Weighted clusters for a Kitaev–Heisenberg–Γ-type model on the hyperoctagon lattice, K = (1, 1, 1), J = 0.1, Γ = 1

Spins 1/2 with Pauli matrices σ = (X, Y, Z) sit on the infinite hyperoctagon lattice (the cubic three-coordinated net (10,3)-a). Its 3D cell has eight sites (A1 to A4, B1 to B4), and B1(1,1,0) is B1 shifted by (1,1,0) cells. Each cell's twelve bonds form three symmetry classes:
class 1, K₁ = 1: x-bonds A1–B1, A2–B2, A3–B3, A4–B4; y-bonds A1–B2, A2–B1(1,1,0), A3–B4, A4–B3(−1,−1,0) (making chains)
class 2, K₂ = 1: z-bonds A1–A4(0,0,−1), A2–A3 (making dimers)
class 3, K₃ = 1: z-bonds B1–B2(0,−1,0), B3–B4(0,1,0) (making dimers)
H = Σ K σᵞᵢσᵞⱼ + J Σ σᵢ·σⱼ + Γ Σ (σᵅᵢσᵝⱼ + σᵝᵢσᵅⱼ) counts each bond once, with J = 0.1 and Γ = 1. Here γ is the bond's own axis, and α and β are the other two. Bound the ground-state energy per site, e.

Bounds are rounded outwards (lower ones down, upper ones up). Gaps and percentages come from the printed numbers.

Let k₁, k₂, k₃ be the means of ⟨σᵞσᵞ⟩ over each class, c₁, c₂, c₃ those of ⟨σ·σ⟩ over each class and g₁, g₂, g₃ those of ⟨σᵅσᵝ + σᵝσᵅ⟩ over each class. Then e = k₁ + 0.25 k₂ + 0.25 k₃ + 0.1 c₁ + 0.025 c₂ + 0.025 c₃ + g₁ + 0.25 g₂ + 0.25 g₃. A symmetry that permutes the bonds' axes permutes X, Y and Z with them, by a rotation that includes time reversal if the permutation is odd. One bond is diagonal in Bell states, with levels −1.3, −0.9, −0.9, 3.1. Term by term, e ≥ −(3/2) × 1.3 = −1.9500.

Any state bounds e from above. These repeat a unit along the given cell vectors, perhaps with commuting or disjoint gates on top, so that interval arithmetic can evaluate them on the infinite lattice.
optimized unit | repeated by | e ≤
16 unentangled spins | (1,1,0) (1,−1,0) (0,0,1) | −1.65 + 10⁻⁶
16 spins with 24 commuting gates exp(−iθSᶻSᶻ), one a bond, in local axes | (1,1,0) (1,−1,0) (0,0,1) | −1.6567
one 16-site cluster | (1,1,0) (1,−1,0) (0,0,1) | −1.6547
one 16-site cluster joined by four 4-site gates | (1,1,0) (1,−1,0) (0,0,1) | −1.6571

For Anderson's cluster bound, spread one cell's total couplings, 8 for k₁, 2 for k₂, 2 for k₃, 0.8 for c₁, 0.2 for c₂, 0.2 for c₃, 8 for g₁, 2 for g₂ and 2 for g₃, over the matching terms in a cluster, to make an operator W. Averaged over its symmetry copies, ⟨W⟩ = 8e in the ground state, so e ≥ λ/8 for its lowest eigenvalue λ. The weights can be tuned, and other terms added with weights that cancel over equivalent places, since neither changes that average. These are three of 26 clusters tried with tuned weights, each the best trade-off of bound and simplicity in its size range:
I, a class-1 bond with its four neighbours: A1, B1, A2(−1,−1,0), A4(0,0,−1), B2(0,−1,0), B2
II, B1 with its three neighbours and four further sites: B1, B2(0,−1,0), A1, A2(−1,−1,0), A4(0,0,−1), A3(−1,−1,0), B2, B2(−1,−1,0)
III, a class-2 bond with its four neighbours and four further sites: A1, A4(0,0,−1), B1, B2, B4(0,0,−1), B3(−1,−1,−1), B1(0,1,0), B2(0,−1,0), B3(0,−1,−1), B4(−1,0,−1)

The table has certified lower bounds on e, with the number of free weights in brackets. The gap is from a row's best bound to the best trial state's energy, relative to that energy's magnitude, 1.6571.
cluster | sites | bonds by class | equal weights | tuned weights | added pair terms | gap | seconds
I | 6 | 3+1+1 | −1.6661 | −1.6629 (6) | −1.6606 (56) | 0.21% | 1
II | 8 | 4+2+1 | −1.6656 | −1.6614 (3) | −1.6600 (29) | 0.18% | 2
III | 10 | 4+1+4 | −1.6630 | none free | −1.6624 (5) | 0.32% | 2
On II, tuned weights close 49% of the gap from −1.6656 and added pair terms 16%.

Number the sites of I from 1 to 6. Each row's terms share its weight evenly.
for | terms | equal weight | mean in a ground state of that W | tuned weight
k₁ | 1–2 | 8/3 | −0.334 | 3.8
k₁ | 1–6 | 8/3 | −0.436 | 2.1
k₁ | 2–3 | 8/3 | −0.436 | 2.1
k₂ | 1–4 | 2 | −0.405 | 2
k₃ | 2–5 | 2 | −0.405 | 2
c₁ | 1–2 | 4/15 | −0.973 | 0.4
c₁ | 1–6 | 4/15 | −1.295 | 0.2
c₁ | 2–3 | 4/15 | −1.295 | 0.2
c₂ | 1–4 | 0.2 | −1.201 | 0.2
c₃ | 2–5 | 0.2 | −1.201 | 0.2
g₁ | 1–2 | 8/3 | −0.651 | 3.8
g₁ | 1–6 | 8/3 | −0.559 | 2.1
g₁ | 2–3 | 8/3 | −0.559 | 2.1
g₂ | 1–4 | 2 | −0.587 | 2
g₃ | 2–5 | 2 | −0.587 | 2
Equal weights let k₁ be −0.436 on 2–3 but −0.334 on the equivalent 1–2. Tuning gives these two terms the weights 2.1 and 3.8, and both means become −0.388 in a mixture of the tuned W's lowest states. With these rounded weights, interval Cholesky factorization proves W ≥ −13.3032, so e ≥ −1.6629.

The best lower bound is the table's entry for II with added pair terms, whose certificate isn't printed. So −1.6600 ≤ e ≤ −1.6571, which is 0.0071 to 0.0100 below the unentangled state's −1.65. Diagonalizing 16 sites with periods (1,1,0) (1,−1,0) (0,0,1) gives an uncertified −1.6578.
uncertified mean | optimum of cluster II | best trial state | difference × coefficient in e
k₁ | −0.3772 | −0.3635 | 0.0137
k₂ | −0.3715 | −0.3633 | 0.0021
k₃ | −0.3736 | −0.3636 | 0.0025
c₁ | −1.1265 | −1.0901 | 0.0036
c₂ | −1.1131 | −1.0893 | 0.0006
c₃ | −1.1183 | −1.0903 | 0.0007
g₁ | −0.6170 | −0.6322 | −0.0152
g₂ | −0.6230 | −0.6324 | −0.0024
g₃ | −0.6213 | −0.6322 | −0.0027
The last column adds up to 0.0029, which is cluster II's gap.

Retuning cluster II, without added terms, at other values of Γ gives these bounds, beside some of its uncertified means:
Γ | e ≥ | g₁ | g₂ | g₃
0.25 | −1.1411 | −0.29 | −0.24 | −0.18
0.5 | −1.2705 | −0.43 | −0.40 | −0.36
0.75 | −1.4477 | −0.53 | −0.53 | −0.50
1.25 | −1.9043 | −0.67 | −0.68 | −0.71
1.5 | −2.1714 | −0.72 | −0.73 | −0.82
2 | −2.7664 | −0.80 | −0.85 | −0.99
Used as a trial state at another Γ, the original ground state has energy e + (g₁ + 0.25 g₂ + 0.25 g₃)(Γ − 1), which can't be below that row's bound. Since e ≤ −1.6571, Γ = 1.25 gives g₁ + 0.25 g₂ + 0.25 g₃ ≥ (−1.9043 + 1.6571)/0.25 ≥ −0.989 and Γ = 0.75 gives g₁ + 0.25 g₂ + 0.25 g₃ ≤ (−1.4477 + 1.6571)/(−0.25) ≤ −0.837.